Exactly solvable pieces for the SU(4) Heisenberg model on the pendant-spin hexagonal close-packed lattice, J = (2/3, 3/4, 1)

SU(4) spins, each with four colours, sit on the infinite hexagonal close-packed lattice with one extra site hanging from every site. Its 3D cell has four sites (A1, A2, B1, B2), and A1(1,0,0) is A1 shifted by (1,0,0) cells. Each cell's 14 bonds form three symmetry classes:
class 1, J₁ = 2/3: A1–A1(1,0,0), A1–A1(0,1,0), A1–A1(1,1,0), A2–A2(1,0,0), A2–A2(0,1,0), A2–A2(1,1,0) (in a layer, making sheets)
class 2, J₂ = 3/4: A1–A2, A1–A2(−1,0,0), A1–A2(0,1,0), A1–A2(0,0,−1), A1–A2(−1,0,−1), A1–A2(0,1,−1) (between layers, making a connected net)
class 3, J₃ = 1: A1–B1, A2–B2 (to the pendant sites, making dimers)
H = Σ J Pᵢⱼ counts each bond once, and Pᵢⱼ swaps two sites' colours. Bound the ground-state energy per site, e.

Decimal bounds are rounded outwards (lower ones down, upper ones up). Gaps and percentages come from the printed numbers.

Let pₖ be the mean of ⟨P⟩ over class k. The classes have 3/2, 3/2 and 1/2 bonds per site, so e = p₁ + (9/8)p₂ + (1/2)p₃. An operator inequality on a small piece, averaged over its symmetry copies, constrains p₁, p₂ and p₃ in any state. Minimizing e under such constraints gives a lower bound. A piece's sites are numbered as listed. The sum C of all swaps within a set equals Σ (column − row) over the boxes of its Young diagram, which has at most four rows, and subsets' diagrams combine by the Littlewood–Richardson rule. Diagrams are given by row lengths, in the order of the C terms.

Single bonds allow −1 ≤ p₁, p₂, p₃ ≤ 1, so e ≥ −21/8, with the optimum p = (−1, −1, −1).

Stars.
(a) On the seven-arm star {A1, A2, B1, A2(−1,0,0), A2(0,1,0), A2(0,0,−1), A2(−1,0,−1), A2(0,1,−1)}, P₁₂+P₁₃+P₁₄+P₁₅+P₁₆+P₁₇+P₁₈ = C(1…8) − C(2…8) has minimum −3, at [3,2,2,1] [3,2,2] (C = −4, −1), [3,3,1,1] [3,3,1] (C = −2, 1), [4,2,1,1] [4,2,1] (C = 0, 3) and others, and next −2. Its bonds 1–2, 1–4, 1–5, 1–6, 1–7, 1–8 (class 2) and 1–3 (class 3) give 6p₂ + p₃ ≥ −3, which the last optimum's −7 violates.
(b) On the 13-arm star {A1, A2, B1, A1(1,0,0), A1(−1,0,0), A1(0,1,0), A1(0,−1,0), A2(−1,0,0), A2(0,1,0), A2(0,0,−1), A1(1,1,0), A1(−1,−1,0), A2(−1,0,−1), A2(0,1,−1)}, the sum of the 13 swaps = C(1…14) − C(2…14) has minimum −3, at [5,4,4,1] [5,4,4] (C = 7, 10), [5,5,3,1] [5,5,3] (C = 9, 12), [6,4,3,1] [6,4,3] (C = 11, 14) and others, and next −2. Its six class-1, six class-2 and one class-3 bonds give 6p₁ + 6p₂ + p₃ ≥ −3, which the last optimum's −13 violates.
By p₃ ≥ −1, (a) and (b), e = (5/16)p₃ + (1/48)(6p₂ + p₃) + (1/6)(6p₁ + 6p₂ + p₃) ≥ −5/16 − 1/16 − 1/2 = −7/8, now at p = (0, −1/3, −1).

Simplices gain nothing, as p = (0, −1/3, −1) still satisfies all 3 inequalities kept for these pieces, which aren't listed here.

Complete multipartite pieces.
(c) On the complete bipartite graph of 2 + 3 sites {A1, A1(0,0,1), A2, A2(−1,0,0), A2(0,1,0)}, P₁₃+P₁₄+P₁₅+P₂₃+P₂₄+P₂₅ = C(1…5) − C(3…5) − C(1,2) has minimum −4, at [2,1³] [2,1] [1,1] (C = −5, 0, −1), and next −3, for example at [2,1³] [1³] [2] (C = −5, −3, 1). Its six bonds of class 2 give 6p₂ ≥ −4, which the last optimum's −2 satisfies.
They gain nothing, as p = (0, −1/3, −1) still satisfies all 6 inequalities kept for these pieces. The others aren't listed here.

Pieces with weighted inner bonds gain nothing, as p = (0, −1/3, −1) still satisfies all 58 inequalities kept for these pieces, which aren't listed here.

Trial states give upper bounds.
A group of n sites, antisymmetrized in n colours, has P = −1 inside. Between groups of n and m sites with s colours in common, ⟨P⟩ = s/(nm).
Colour {A1, B1} with 1,2, {A2, B2} with 3,4, {A1(0,1,0), B1(0,1,0)} with 3,4 and {A2(0,1,0), B2(0,1,0)} with 1,2, and repeat by (1,2,0), (1,0,0) and (0,0,1). Then p₁ = (8 × 0 + 4 × 1/2)/12 = 1/6, p₂ = (8 × 0 + 4 × 1/2)/12 = 1/6 and p₃ = −1, so e ≤ −7/48 < −0.1458.
Colour {A1, B1, A2(−1,0,0), B2(−1,0,0)} with 1,2,3,4, and repeat in every cell. Then p₁ = 1/4, p₂ = (−1 + 5 × 1/4)/6 = 1/24 and p₃ = −1, so e ≤ −13/64 < −0.2031.
Random colours have e = 21/32, and the second state gains 55/64 on that.

Each row keeps the pieces above it, except in the last column. Gaps run from the exact fractions above to the −13/64 of the second state, relative to that gain.
pieces added | inequalities kept for these pieces (the strongest for each left side) | e ≥ | gap | e ≥ from these and single bonds
single bonds | 6 | −2.6250 | 282% | −2.6250
stars | 13 | −0.8750 | 78% | −0.8750
simplices | 3 | −0.8750 | 78% | −2.6250
complete multipartite pieces | 6 | −0.8750 | 78% | −1.5834
pieces with weighted inner bonds | 58 | −0.8750 | 78% | −1.5750
The last column also rests on:
  4p₁ + 4p₂ ≥ −4, from equal weights on the complete bipartite graph of 2 + 4 sites {A1, A2, A1(1,0,0), A1(0,−1,0), A2(−1,0,0), A2(0,1,0)}
  3p₁ + 18p₂ ≥ −12, from weights 3 (1–3, 1–4, 1–5, 2–3, 2–4, 2–5) and 1 (3–4, 3–5, 4–5) on the triangular bipyramid {A1, A1(0,0,1), A2, A2(−1,0,0), A2(0,1,0)}
  10p₁ + 10p₂ ≥ −10, from weights 3 (3–5, 3–6, 4–5, 4–6) and 1 (1–3, 1–4, 1–5, 1–6, 2–3, 2–4, 2–5, 2–6) on the octahedron {A1, A2(1,1,0), A2, A1(1,1,0), A1(1,0,0), A2(0,1,0)}
  for complete multipartite pieces, e = (1/2)p₃ + (1/48)(6p₂) + (1/4)(4p₁ + 4p₂) ≥ −1/2 − 1/12 − 1 = −19/12
  for pieces with weighted inner bonds, e = (1/2)p₃ + (1/120)(3p₁ + 18p₂) + (39/400)(10p₁ + 10p₂) ≥ −1/2 − 1/10 − 39/40 = −63/40
Of the inequalities kept in all rows together, 74 aren't printed above, as no bound in the table needs them.

So −0.8750 ≤ e ≤ −0.2031. The second state leaves slack 0 in p₃ ≥ −1, 9/4 in (a) and 15/4 in (b). Multiplied by 5/16, 1/48 and 1/6, that is 0%, 7% and 93% of the gap of 43/64. With e ≤ −13/64, single bonds and the lettered inequalities force p₁ ≤ 0.672; p₂ ≥ −0.667.

Varying J₂ alone also uses:
  6p₁ + p₃ ≥ −3, from equal weights on the seven-arm star {A1, B1, A1(1,0,0), A1(−1,0,0), A1(0,1,0), A1(0,−1,0), A1(1,1,0), A1(−1,−1,0)}
The bound is then a broken line:
J₂ | optimal p | e ≥
0 to 2/3 | (−1/3, 0, −1) | −5/6
2/3 to 2 | (0, −1/3, −1) | −1/2 − (1/2)J₂